Spectral gap of a quantum graph with 14 vertices and 18 wires

The wires are BC, CD, CE, DE, DG, FL, GJ, IJ, IM of length 1; AB, AD, AK, BH, CH, EF, FH, GI, JN of length 2. The Hamiltonian is −d²/dx², with ψ continuous and outgoing slopes that add up to zero at each vertex, so λ₁ = 0. Bound the gap λ₂. How far does it rise when two vertices are merged?

Bounds are rounded outwards (lower ones down, upper ones up). Percentages and ratios come from the printed bounds.

Cutting AK, DG, FL, IM or JN disconnects the graph, so rearrangement compares it only with an interval of the same length 27 (Nicaise): λ₂ ≥ π²/729 ≥ 0.0135.

From above, take ψ linear on each wire, with A = −3, B = −4, C = −3, D = 0, E = −2, F = −5, G = 6, H = −5, I = 9, J = 9, K = −4, L = −5, M = 10, N = 11.

wire | ℓ | ∫ψ′² | ∫ψ | ∫ψ²
AB | 2 | 1/2 | −7 | 74/3
AD | 2 | 9/2 | −3 | 6
AK | 2 | 1/2 | −7 | 74/3
BC | 1 | 1 | −7/2 | 37/3
BH | 2 | 1/2 | −9 | 122/3
CD | 1 | 9 | −3/2 | 3
CE | 1 | 1 | −5/2 | 19/3
CH | 2 | 2 | −8 | 98/3
DE | 1 | 4 | −1 | 4/3
DG | 1 | 36 | 3 | 12
EF | 2 | 9/2 | −7 | 26
FH | 2 | 0 | −10 | 50
FL | 1 | 0 | −5 | 25
GI | 2 | 9/2 | 15 | 114
GJ | 1 | 9 | 15/2 | 57
IJ | 1 | 0 | 9 | 81
IM | 1 | 1 | 19/2 | 271/3
JN | 2 | 2 | 20 | 602/3
all | 27 | 80 | −1/2 | 2423/3

With its mean removed, λ₂ ≤ 80/(2423/3 − (−1/2)²/27) = 8640/87227 ≤ 0.09906.

On all such functions, ∫ψ′² − 0.096∫ψ² has the diagonal (1.308, 1.84, 3.34, 3.34, 2.372, 1.84, 2.372, 1.308, 2.372, 2.372, 0.436, 0.968, 0.968, 0.436) and the off-diagonals −1.016 for ℓ = 1 and −0.532 for ℓ = 2. Of its pivots 1.31, 1.62, 2.70, 2.60, 1.18, 1.60, 1.67, −0.071, 2.66, 3.35, 0.836, 0.587, 0.265, 0.0060, one is negative, so these functions' gap exceeds 0.096. The rest of a general ψ vanishes at the vertices, adds its energy without a cross term, and costs at least π²/4. By Cauchy–Schwarz, 1/λ₂ ≤ 1/0.096 + 4/π², so λ₂ ≥ 0.09240. Dividing the wires into equal elements, the same two arguments give:

length | nodes | lower | upper | width/upper | time
1 | 23 | 0.09450 | 0.09542 | 0.96% | 1 ms
1/2 | 50 | 0.09462 | 0.09486 | 0.25% | 2 ms
1/4 | 104 | 0.094660 | 0.094717 | 0.060% | 6 ms
1/8 | 212 | 0.094667 | 0.094682 | 0.016% | 30 ms

On a wire of length ℓ, a solution of energy k² is fixed by its end values, which allows an exact count. The number of levels below k² is Σ⌊kℓ/π⌋ plus the number of negative Gaussian pivots of the vertex matrix with diagonal Σ cot kℓ and off-diagonals −1/sin kℓ.

Here every kℓ is below π, so only the pivots count.

k | pivots, A to N | count
0.30768 | 4.24, 5.27, 8.79, 8.46, 3.84, 5.20, 5.41, −0.279, 8.42, 9.86, 2.62, 1.88, 0.857, 7.1×10⁻⁵ | 1
0.30769 | 4.24, 5.27, 8.79, 8.46, 3.84, 5.20, 5.41, −0.279, 8.42, 9.85, 2.62, 1.88, 0.857, −6.8×10⁻⁵ | 2

The count alone gives 0.0946669 ≤ λ₂ ≤ 0.0946732, and its lower bound is 7.0 times the first one. The elements' best lower bound is sharper, so in all 0.094667 ≤ λ₂ ≤ 0.0946732.

Merging is one constraint, so the new gap lies between λ₂ and λ₃. The same count gives λ₃ ≤ 0.2100, and is repeated for seven of the 91 pairs, starting where the trial ψ differs most.

merged | trial ψ at its vertices | new λ₂ ≥ | new λ₂ ≤ | change of midpoint
F with N | −5, 11 | 0.16674 | 0.16675 | +76%
H with I | −5, 9 | 0.19518 | 0.19520 | +106%
A with J | −3, 9 | 0.15722 | 0.15723 | +66%
A with G | −3, 6 | 0.13799 | 0.13800 | +46%
A with D | −3, 0 | 0.10136 | 0.10137 | +7.1%
C with L | −3, −5 | 0.096837 | 0.096838 | +2.3%
C with K | −3, −4 | 0.095131 | 0.095132 | +0.49%

Among these, the largest rise is 106%, for H with I.